One electron in F₄C⁴¹⁺, with neighbouring nuclei 0.5 bohr apart

Nuclei of charges 9, 9, 6, 9 and 9 are fixed in that order on a line, 0.5 bohr apart. In atomic units and in the continuum, an electron has h = −∇²/2 − Σ Zₖ/rₖ. Bound its lowest level E.

Final and intermediate bounds are rounded outwards (lower ones down, upper ones up), with their coefficients rounded in the safe direction. Gaps come from the printed bounds.

1. The united atom. With kinetic shares 3/14, 3/14, 1/7, 3/14, 3/14, h is an average of atoms of charge 42, so E ≥ −42²/2 = −882.

2. One function on each nucleus. With K = (κ² − ∇²)/2, each 1/rₖ is K/κ on e^(−κrₖ) and at most K/(2κ) on its K-orthogonal complement (Coulomb Sturmians). In K's inner product their normalized overlap is S = (1 + κd)e^(−κd) at distance d. So h's nth level is at least −κ²/2 if Σ Zₖ + λₙ ≤ 2κ, where λₙ is the nth largest eigenvalue of SₖₗZₗ.
At κ = 25.6, S is at most 0.0001 (d = 0.5), 0.0001 (d = 1), 0.0001 (d = 1.5) and 0.0001 (d = 2), and λ₁ is at most the largest row sum with the weights 1, 1, 0.01, 1, 1:
nuclei 1 and 5: 9 + 9·0.0001 + 0.06·0.0001 + 9·0.0001 + 9·0.0001 ≤ 9.003
nuclei 2 and 4: 9 + 9.06·0.0001 + 9·0.0001 + 9·0.0001 ≤ 9.003
nucleus 3: 6 + (18·0.0001 + 18·0.0001)/0.01 = 6.36
As 42 + 9.003 ≤ 2·25.6, E ≥ −25.6²/2 = −327.68.

3. A ball around each nucleus. For any vector field F, −∇² ≥ div F − F². Take F outward, of size Z(1 − x²) with x = r/a, in disjoint balls of radius a, and zero outside. In a ball that leaves the potential −W, with W ≤ Z²(1 − x²)²/2 + 2Zx/a + Σ Zₖ/(dₖ − ax), summed over the other nuclei at distances dₖ. That sum is convex, so it lies below its chord. The resulting quartic is convex for x ≥ 0.6, and below that x² − x⁴/2 ≥ 0.82x². Outside the balls the attraction is harmonic, so it peaks on a surface, where it's below W. Hence E ≥ −max W.
Nuclei 1 and 5, a = 0.25: the chord runs from 9/0.5 + 6 + 9/1.5 + 9/2 = 34.5 to 9/0.25 + 6/0.75 + 9/1.25 + 9/1.75 ≤ 56.35, so
W ≤ 75 + 93.85x − 81x² + 81x⁴/2 ≤ max(75 + 0.6·93.85 − 0.36·66.42, 128.35) = 128.35.
Nuclei 2 and 4, a = 0.25: the chord runs from 15/0.5 + 9 + 9/1.5 = 45 to 15/0.25 + 9/0.75 + 9/1.25 = 79.2, so
W ≤ 85.5 + 106.2x − 81x² + 81x⁴/2 ≤ max(85.5 + 0.6·106.2 − 0.36·66.42, 151.2) = 151.2.
Nucleus 3, a = 0.25: the chord runs from 18/0.5 + 18 = 54 to 18/0.25 + 18/0.75 = 96, so
W ≤ 72 + 90x − 36x² + 18x⁴ ≤ max(72 + 0.6·90 − 0.36·29.52, 144) = 144.
So E ≥ −151.2.

4. A trial state. Put e^(−s) at nucleus 2, with s = 9r. Its kinetic energy is (1/2)·9², and its potential is 9·v(s), with v = 1/s − (1/s + 1)e^(−2s).
Charge 9 at the centre: v = 1.
Charge 15 at distance 0.5: s = 4.5 and v ≥ 0.22207.
Charge 9 at distance 1: s = 9 and v ≥ 0.11111.
Charge 9 at distance 1.5: s = 13.5 and v ≥ 0.074074.
So E ≤ (1/2)·9² − 9·(9 + 15·0.22207 + 9·0.11111 + 9·0.074074) ≤ −85.47.

Result: −151.2 ≤ E ≤ −85.47. Relative to the trial state's total binding, 85.47, the gaps are 932% (united atom), 283% (Sturmians) and 76.9% (balls). The nuclei repel by 270/0.5 + 189 + 162/1.5 + 81/2 = 877.5, so the total is at least 726.3, above the −81/2 of separated nuclei.

Second case. Nuclei of charges 9, 9, 6, 9 and 9 are fixed in that order on a line, 1.65 bohr apart.

1. The united atom. As in the last case.

2. A ball around each nucleus.
Nuclei 1 and 5, a = 0.825: the chord runs from 9/1.65 + 6/3.3 + 9/4.95 + 9/6.6 ≤ 10.46 to 9/0.825 + 6/2.475 + 9/4.125 + 9/5.775 ≤ 17.08, so
W ≤ 50.96 + 28.44x − 81x² + 81x⁴/2 ≤ max(50.96 + 28.44²/(4·66.42), 38.9) ≤ 54.01.
Nuclei 2 and 4, a = 0.825: the chord runs from 15/1.65 + 9/3.3 + 9/4.95 ≤ 13.64 to 15/0.825 + 9/2.475 + 9/4.125 = 24, so
W ≤ 54.14 + 32.18x − 81x² + 81x⁴/2 ≤ max(54.14 + 32.18²/(4·66.42), 45.82) ≤ 58.04.
Nucleus 3, a = 0.825: the chord runs from 18/1.65 + 18/3.3 ≤ 16.37 to 18/0.825 + 18/2.475 ≤ 29.10, so
W ≤ 34.37 + 27.28x − 36x² + 18x⁴ ≤ max(34.37 + 27.28²/(4·29.52), 43.65) = 43.65.
So E ≥ −58.04.

3. A trial state. Put e^(−s) at nucleus 2, with s = 9r. Its kinetic energy is (1/2)·9², and its potential is 9·v(s), with v = 1/s − (1/s + 1)e^(−2s).
Charge 9 at the centre: v = 1.
Charge 15 at distance 1.65: s = 14.85 and v ≥ 0.067340.
Charge 9 at distance 3.3: s = 29.7 and v ≥ 0.033670.
Charge 9 at distance 4.95: s = 44.55 and v ≥ 0.022446.
So E ≤ (1/2)·9² − 9·(9 + 15·0.067340 + 9·0.033670 + 9·0.022446) ≤ −54.13.

Result: −58.04 ≤ E ≤ −54.13. Relative to the trial state's total binding, 54.13, the gaps are 1529% (united atom) and 7.2% (balls). The nuclei repel by 270/1.65 + 189/3.3 + 162/4.95 + 81/6.6 ≥ 265.90, so the total is at least 207.86, above the −81/2 of separated nuclei.

Third case. Nuclei of charges 9, 9, 6, 9 and 9 are fixed in that order on a line, 3 bohr apart.

1. The united atom. As in the last case.

2. A ball around each nucleus.
Nuclei 1 and 5, a = 1.5: the chord runs from 9/3 + 6/6 + 9/9 + 9/12 = 5.75 to 9/1.5 + 6/4.5 + 9/7.5 + 9/10.5 ≤ 9.391, so
W ≤ 46.25 + 15.65x − 81x² + 81x⁴/2 ≤ max(46.25 + 15.65²/(4·66.42), 21.4) ≤ 47.18.
Nuclei 2 and 4, a = 1.5: the chord runs from 15/3 + 9/6 + 9/9 = 7.5 to 15/1.5 + 9/4.5 + 9/7.5 = 13.2, so
W ≤ 48 + 17.7x − 81x² + 81x⁴/2 ≤ max(48 + 17.7²/(4·66.42), 25.2) ≤ 49.18.
Nucleus 3, a = 1.5: the chord runs from 18/3 + 18/6 = 9 to 18/1.5 + 18/4.5 = 16, so
W ≤ 27 + 15x − 36x² + 18x⁴ ≤ max(27 + 15²/(4·29.52), 24) ≤ 28.91.
So E ≥ −49.18.

3. A trial state. Put e^(−s) at nucleus 2, with s = 9r. Its kinetic energy is (1/2)·9², and its potential is 9·v(s), with v = 1/s − (1/s + 1)e^(−2s).
Charge 9 at the centre: v = 1.
Charge 15 at distance 3: s = 27 and v ≥ 0.037037.
Charge 9 at distance 6: s = 54 and v ≥ 0.018518.
Charge 9 at distance 9: s = 81 and v ≥ 0.012345.
So E ≤ (1/2)·9² − 9·(9 + 15·0.037037 + 9·0.018518 + 9·0.012345) ≤ −47.99.

Result: −49.18 ≤ E ≤ −47.99. Relative to the trial state's total binding, 47.99, the gaps are 1738% (united atom) and 2.5% (balls). The nuclei repel by 270/3 + 189/6 + 162/9 + 81/12 = 146.25, so the total is at least 97.07, above the −81/2 of separated nuclei.